Eight spin-polarized fermions on Haldane's sphere at 2l = 23 with Gaussian repulsion in the n = 1 level

N = 8 spin-polarized fermions share the 24 orbitals of one Landau level on a sphere, a finite shell with l = 23/2. That is one flux quantum above the value 2l = (5/2) N + 2 of the conjugate Read–Rezayi ν = 2/5 state. With n_m the number of pairs of angular momentum 2l − m (m odd), and Haldane's pseudopotentials V_m as coefficients,
H = 0.439 n₁ + 0.288 n₃ + 0.186 n₅ + 0.12 n₇ + 0.077 n₉ + 0.05 n₁₁ + 0.034 n₁₃ + 0.024 n₁₅ + 0.017 n₁₇ + 0.014 n₁₉ + 0.012 n₂₁ + 0.011 n₂₃.
These are the rounded values for exp(−r²/8) in the n = 1 Landau level, with r the chord in magnetic lengths ℓ and radius √(21/2). There is no neutralizing background. Bound the ground-state energy E.

Bounds are rounded outwards (lower ones down, upper ones up), and the certificate's constant down. Gaps come from the printed numbers.

The 12 numbers n_m ≥ 0 sum to 28. Spread evenly over the pair states they give 4.812, the mean energy of all 735,471 states. The occupations 110000000001111100000001 of the L_z orbitals give E ≤ 4.018. An unrestricted determinant (0.2 s) gives E ≤ 3.903. The best vector in 17,575 occupation states (0.9 s) gives E ≤ 3.764. Gaps to the best upper bound are given as shares of the 1.048 gained below that mean.

Minimizing ⟨H⟩ over mean n_m, under conditions that every state obeys, bounds E from below. The rank-k density multipole has the square G_k = 8 + 2 Σ R_k(m) n_m ≥ 0, where the 6j symbol in R_k(m) = 24(−1)^m{23/2 23/2 23−m; 23/2 23/2 k} makes it a polynomial in x = (23 − m)(24 − m)/287.5 − 1: R₁ = x, R₂ = (1725 x² + 6 x − 575)/1144.
With G₁ alone, the minimum 2.863 has n₇ = 510/31 and n₉ = 358/31, where R₁ ≈ −0.054, −0.270 and G₁ = 0. Dually, with rounded multipliers, every V_m ≥ 0.1307 + 0.1994 R₁, and Σ R_k n_m ≥ −4, so E ≥ 28·0.1307 − 4·0.1994 ≥ 2.862.
With G₁ and G₂ alone, the minimum 3.595 has n₅ ≈ 13.77, n₇ ≈ 8.05 and n₂₃ ≈ 6.18, where R₂ ≈ −0.447, −0.499, 1.000 and G₁ = G₂ = 0. Dually, again with rounded multipliers, every V_m ≥ 0.1769 + 0.2528 R₁ + 0.0869 R₂, so E ≥ 28·0.1769 − 4·0.3397 ≥ 3.594.
With G₁, …, G₃ alone, the minimum 3.679 has n₁ ≈ 0.816, n₅ ≈ 15.97, n₁₁ ≈ 4.86 and n₁₇ ≈ 6.35, where R₃ ≈ −0.026, −0.279, 0.451, −0.270 and G₁ = G₂ = G₃ = 0.
With G₁, …, G₈ alone, the minimum 3.680 has n₁ ≈ 0.974, n₅ ≈ 15.13, n₉ ≈ 1.63, n₁₁ ≈ 4.41, n₁₇ ≈ 4.85 and n₂₃ ≈ 1.01, where R₈ ≈ −0.245, −0.146, −0.133, −0.238, −0.266, 1.000 and G₁ = G₂ = G₃ = G₇ = G₈ = 0.
Each row gives the bound, and the multipole that its minimum violates most, both from unrounded n_m.
conditions | E ≥ | gap | worst multipole | time
G_k, k ≤ 1 | 2.863 | 86% | G₂ = −18 | <1 ms
G_k, k ≤ 2 | 3.595 | 16% | G₁₅ = −14 | <1 ms
G_k, k ≤ 3 | 3.679 | 8.1% | G₁₃ = −2.9 | <1 ms
G_k, k ≤ 4 | 3.679 | 8.1% | G₁₃ = −2.9 | 1 ms
G_k, k ≤ 5 | 3.679 | 8.1% | G₁₃ = −2.9 | 1 ms
G_k, k ≤ 6 | 3.679 | 8.1% | G₁₃ = −2.9 | 2 ms
G_k, k ≤ 8 | 3.680 | 8.0% | G₁₃ = −4.5 | 2 ms
G_k, k ≤ 10 | 3.680 | 8.0% | G₁₃ = −4.5 | 3 ms
G_k, k ≤ 12 | 3.680 | 8.0% | G₁₃ = −4.5 | 3 ms
G_k, k ≤ 16 | 3.682 | 7.8% | all ≥ 0 | 4 ms
Onsager's choice, subtracting the potential's own multipole expansion, gives 3.670 (gap 9.0%).

A rounded certificate for the full linear program subtracts
0.1371 G₁ + 0.0561 G₂ + 0.0081 G₃ + 0.0005 G₁₃ + 0.0005 G₁₄
from H, leaving the constant −1.61840 and pair energies ≥ 0.18920. So E ≥ 28·0.18920 − 1.61840 ≥ 3.679. The best trial state's excess of 0.085 over that sits, by unrounded values, in G₂ (53%), G₃ (27%) and G₁ (7%), with the other 13% in smaller terms. The unrounded certificate, which isn't printed, proves the stronger 3.682.

For cubic O, O†O + OO† has no three-body part, so it constrains the n_m too. Its positivity for O = a†a†a† (T1: 30 blocks up to 4×4, 30 ms) leaves the bound as it is. Adding O = a†a†a (T2: 34 blocks up to 12×12, 0.2 s) gives 3.716 (gap 4.6%). In all, 3.716 ≤ E ≤ 3.764, with the lower bound from the run with T2, whose own certificate isn't printed.

The mean n_m for m ≤ 19 at each optimum, and the structure factor from all the unrounded n_m (uncertified):
m | x | spread evenly | linear program | + T1, T2 | best trial
1 | 0.76 | 4.57 | 1.01 | 0.00 | 0.35
3 | 0.46 | 4.16 | 0.46 | 5.61 | 5.29
5 | 0.19 | 3.75 | 12.43 | 6.03 | 6.22
7 | −0.05 | 3.35 | 4.51 | 4.07 | 3.80
9 | −0.27 | 2.94 | 0 | 2.89 | 2.36
11 | −0.46 | 2.54 | 2.83 | 2.17 | 2.13
13 | −0.62 | 2.13 | 0 | 1.96 | 2.34
15 | −0.75 | 1.72 | 0 | 1.59 | 2.27
17 | −0.85 | 1.32 | 6.66 | 1.69 | 1.74
19 | −0.93 | 0.91 | 0 | 1.06 | 1.01
G_k/8 for k = 1, …, 12, linear program: 0, 0, 0, 1.84, 2.14, 0, 0.62, 0.23, 1.75, 1.84, 0.39, 1.32.
+ T1, T2: 0.00, 0.02, 0.24, 1.29, 1.40, 1.23, 1.06, 0.94, 0.87, 0.77, 0.66, 0.58.
Best trial: 0.01, 0.10, 0.35, 1.05, 1.59, 1.07, 0.98, 0.93, 0.89, 0.80, 0.68, 0.58.

Adding ⟨H⟩ ≤ 3.764 and extremizing each quantity proves that every ground state has ⟨n₁⟩ ≤ 2.61, ⟨n₃⟩ ≤ 8.34, 3.09 ≤ ⟨G₅⟩ ≤ 19.25 and G₁ ≤ 0.353. As L(L + 1) = 143.75 G₁, its angular momentum is L ≤ 6, out of a possible 64.